The best order of 5 unequal line charges in a linear harmonic trap

5 classical particles move on the x axis: 3 of kind A (charge q = 2, trap energy 0.5x²), 1 of kind B (charge q = 6, trap energy 0.5x²) and 1 of kind C (charge q = 9, trap energy 0.5x²). A pair at distance r adds −qq′ ln r. Find the order in the ground state, and enclose its energy E₀.

Bounds, including the cost of other orders, are rounded outwards (lower ones down, upper ones up), and the closest rival's energy down and its slack up. Percentages come from the printed bounds.

Clusters first. Write each trap energy as kx²/2. The k total 5, so Lagrange's identity bounds the trap energy below by Σ_pairs kk′r²/10, and each pair can be minimized alone.
pair | number | energy | best r | minimum
AA | 3 | (1/10)r² − 4 ln r | 4.472 | −3.9915
AB | 3 | (1/10)r² − 12 ln r | 7.746 | −18.5661
AC | 3 | (1/10)r² − 18 ln r | 9.487 | −31.4983
BC | 1 | (1/10)r² − 54 ln r | 16.432 | −124.1574
So E₀ ≥ −286.33. The sum of a triple's three such pair energies has the minimum (certified as below) AAA −10.588 (×1), AAB −39.737 (×3), AAC −65.602 (×3), BAC −174.179 (×3). Each pair lies in 3 triples, and dividing the total by 3 gives E₀ ≥ −283.05. The 5 clusters of 4, divided by 3, give −281.06.

In a fixed order each pair energy is convex in x′ − x, so it lies above its tangent at trial positions, a constant force qq′/r. The particles then decouple. With G the net force on one from the others, minimizing kx²/2 − Gx gives E ≥ E_trial − Σ (kx − G)²/(2k) for that whole order. Take BAAAC at −8.1, −2.4, −0.3, 1.7, 9.1. For each later particle, a row gives the distance, the pair energy and the force on that particle.
B₁ | 5.7, −20.8856, 2.105 | 7.8, −24.6495, 1.538 | 9.8, −27.3886, 1.224 | 17.2, −153.6251, 3.14
A₂ | 2.1, −2.9677, 1.905 | 4.1, −5.6439, 0.976 | 11.5, −43.9622, 1.565
A₃ | 2, −2.7726, 2 | 9.4, −40.3328, 1.915
A₄ | 7.4, −36.0266, 2.432
particle | G | kx | slack
B₁ | −8.007 | −8.1 | 0.00432
A₂ | −2.341 | −2.4 | 0.00174
A₃ | −0.472 | −0.3 | 0.0148
A₄ | 1.768 | 1.7 | 0.00231
C₅ | 9.052 | 9.1 | 0.00115
The rows' pair energies sum to −226.5488 − 52.5738 − 43.1054 − 36.0266, and the trap adds 78.5800. The minimum for BAAAC is therefore in [−279.699, −279.674].

trial for BAAAC | lower | upper | gap/(Σ_pairs qq′)
equal spacing 4.3 from −8.6, matched to the equilibrium | −298 | −266 | 21%
equilibrium rounded to 0.1 | −279.699 | −279.674 | 0.016%
equilibrium rounded to 0.01 | −279.68206 | −279.68179 | 0.00017%
equilibrium rounded to 0.001 | −279.6818789 | −279.6818775 | 9.0×10⁻⁷%
Here Σ_pairs qq′ = 156. Measured from the final upper bound, the cluster bounds leave 4.3%, 2.2% and 0.88%.

The closest rival, ABAAC, taken at −6.8, −4.2, −0.2, 1.9, 9.4, has the unbalanced forces 0.008, −0.122, 0.026, 0.032, −0.043, so it can't go below its energy less its slack, −259.080 − 0.010 = −259.09. Certifying all 10 orders (up to reflection) at their equilibria, in interval arithmetic, took 0.02 s.
rank | order | spacings | E, at least
1 | BAAAC | 5.67, 2.04, 2.05, 7.37 | −279.6818782
2 | ABAAC | 2.58, 4.04, 2.11, 7.47 | −259.09
3 | AABAC | 1.97, 2.79, 3.54, 7.56 | −250.20
4 | AAABC | 2.02, 1.86, 3.32, 8.72 | −249.48
5 | ACAAB | 3.08, 5.05, 2.10, 5.78 | −244.75
6 | AAACB | 2.02, 1.88, 4.28, 7.57 | −232.97
7 | AACAB | 1.97, 3.47, 4.23, 5.89 | −231.30
8 | ABACA | 2.49, 4.22, 5.21, 3.00 | −222.51
9 | AABCA | 1.93, 2.68, 6.95, 2.92 | −211.90
10 | AACBA | 1.94, 3.38, 6.66, 2.38 | −207.30
The first equilibrium's energy is at most −279.6818781. So −279.6818782 ≤ E₀ ≤ −279.6818781, and the ground state is BAAAC. Any inequivalent order costs at least 20 more, about 13% of Σ_pairs qq′.